Delsarte–Yudin and Cohn–Woo three-point bounds for 27 axes on ℝP³ with the Riesz repulsion 1/r²

N = 27 undirected axes in ℝ⁴ act as classical particles. Two at an angle θ have the distance r = sin θ. (As unit quaternions they are orientations of a rigid body, and θ is half the rotation angle.) The energy E sums 1/r² over all 351 pairs, and E₀ is its minimum.

Bounds are rounded outwards (lower ones down, upper ones up) after allowing for numerical error, which can move even a round value. The percentages that pairs and triples leave or close come from the printed bounds, and shares of the slack are rounded so that they add up.

With t = cos²θ, a pair has f(t) = 1/(1 − t). The zonal polynomials of ℝP³ are P₁ = (4t − 1)/3, P₂ = (16t² − 12t + 1)/5, P₃ = (64t³ − 80t² + 24t − 1)/7, P₄ = (256t⁴ − 448t³ + 240t² − 40t + 1)/9, … By the addition theorem, each structure factor S_k = 1 + (2/27) Σ_pairs P_k(t) is a sum of squares. For h = Σ c_k P_k,
E = 364.5 c₀ − 13.5 h(1) + Σ_pairs (f − h) + 13.5 Σ_(k≥1) c_k S_k,
so E₀ ≥ 364.5 c₀ − 13.5 h(1) if h ≤ f and c₁, c₂, … ≥ 0.

Where should h touch f? The uniform moments are ⟨t^j⟩ = 1/4, 1/8, 5/64, 7/128, … If S₁ to S_m vanished, a particle's 26 partners would have Σ t^j = 27⟨t^j⟩ − 1 = 23/4, 19/8, 71/64, 61/128, … up to j = m. Rule m, the Gauss or Radau quadrature for these sums, puts w partners at each root t of a polynomial. As f's derivatives are nonnegative, its Hermite interpolant there is an h ≤ f. Each has c_k ≥ 0, and proves E₀ ≥ 13.5 Σ w f. The last column is the rule's own 1 + Σ w P_(m+1)(t), which no real configuration can make negative. All entries are calculated from the unrounded t and w.
m | polynomial | t (w) | f(t) | lower bound | S_(m+1)
1 | 104t − 23 | 0.221 (26) | 1.284 | 450.6 | −3.5
2 | t(46t − 19) | 0 (12.08), 0.413 (13.92) | 1.000, 1.704 | 483.24 | −1.2
3 | 272t² − 144t + 7 | 0.054 (15.69), 0.475 (10.31) | 1.057, 1.906 | 489.19 | 1.4
At m = 4, the rule has a root outside (0, 1). Rule 3 has S₅ = 2.9, S₆ = −1.2, S₇ = 1.6, S₈ = 1.2, S₉ = 1.4. Imposing S_k ≥ 0 up to k = 16 gives 489.56.

For an explicit h of degree 3, round the nodes to 0.05, 0.05, 0.5, 0.5 (doubled where h is tangent). Calculated unrounded and shown to 4 decimals, f's divided differences are
order 0: 1.0526, 1.0526, 2, 2
order 1: 1.108, 2.1053, 4
order 2: 2.2161, 4.2105
order 3: 4.4321
h = 1.0526 + 1.108(t − 0.05) + 2.2161(t − 0.05)² + 4.4321(t − 0.05)²(t − 0.5)
= 0.9972 + 1.1191t − 0.4432t² + 4.4321t³
= 1.5679 + 2.4598 P₁ + 1.5928 P₂ + 0.4848 P₃.
Here f − h = (t − 0.05)²(t − 0.5)² f⁽⁴⁾(ξ)/24 ≥ 0, h(1) = 6.1053 and E₀ ≥ 489.0.

Could real particles follow rule 3? Call its shells A, B. The polynomials ℓ_a = Σ ℓ_ak P_k that are 1 on shell a and 0 on the others are 0.5349 − 1.781 P₁, 0.4651 + 1.781 P₁. Sums of their products would be uniform averages, so a pair in shell c, at t, would carry 27 Σ ℓ_ak ℓ_bk P_k(t)/n_k − ℓ_a(1)δ_bc − ℓ_b(1)δ_ac triangles with the other sides a and b, where n_k = 1, 9 counts harmonics. The table uses the unrounded t and ℓ.
ab on c | Gram determinant (best signs) | count
AA on A | 0.863 | 7.733
AB on A | 0.491 | 6.956
BB on A | 0.217 | 3.355
AA on B | 0.491 | 10.584
AB on B | 0.217 | 5.105
BB on B | 0.229 | 4.206
The counts aren't all integers.

For three distinct particles x, y, z let u = x·y, v = x·z, p = y·z − uv and q = (1 − u²)(1 − v²). The zonal polynomials of the azimuths about x become Q₀ = 1, Q₁ = p, Q₂ = (3p² − q)/2, Q₃ = (5p³ − 3pq)/2, Q₄ = (35p⁴ − 30p²q + 3q²)/8, Q₅ = (63p⁵ − 70p³q + 15pq²)/8, … Averaged over triples, for i, j of the parity of k, M_k[i, j] = 25⟨u^i v^j Q_k⟩ + ⟨u^(i+j) (1 − u²)^k⟩ is positive semidefinite, by the same addition theorem, and the Gram determinant requires q ≥ p². A semidefinite program adds this up to total degree D, and interval arithmetic verifies its bound.
D | moments | nearest shells t (w) with w > 0.06, uncertified | lower bound | seconds
12 | 33 | 0 (5.3), 0.09 (10.9), 0.48 (9.7) | no gain | 0.4
16 | 63 | 0 (4.8), 0.08 (9.8), 0.18 (1.7), 0.48 (8.6), 0.53 (1) | 489.69 | 0.5
20 | 107 | 3×10⁻⁵ (4.7), 0.04 (5.4), 0.14 (6.5), 0.35 (0.7), 0.49 (8.7) | 489.974 | 5.3
24 | 168 | …, 0.03 (6.2), 0.13 (5.6), 0.21 (2), 0.47 (3.1), 0.5 (5.9) | 490.005 | 18

The best of 1000 numerical descents has, numerically, 12 kinds of site, with t from 0.0002 to 0.616. Its verified energy gives 490.005 ≤ E₀ ≤ 490.810. Random positions average 702.0, so the correlation energy (the amount that the upper bound saves) is 211.2. Pairs alone leave 0.59% of the correlation energy. Triples close 0% of that at D = 12, 10.4% at D = 16, 33.1% at D = 20 and 35.6% at D = 24, leaving 0.38%.

At D = 20 the gain over pairs (uncertified) falls to 92% without M₀, 54% without M₁, 53% without M₂, 29% without M₃, 65% without M₄ and 68% without M₅. It stays above 95% without q ≥ p². These tests don't cover the other constraints. At D = 24, S₁ to S₇ are 0, 0.0012, 0.0086, 1.7, 1.8, 0.41, 0.26 in the relaxed optimum (where 0 means under 10⁻⁴) and 0.00068, 0.0071, 0.021, 1.8, 1.6, 0.47, 0.66 in the trial. On the trial, the certificate's slack comes from M₆ (29%), M₄ (17%), M₅ (14%), M₃ (13%), M₂ (10%), penalized triangles (10%) and smaller terms (7%). No pair's slack can exceed the gap, so interval bounds on it show that a ground state has every r ≥ 0.28.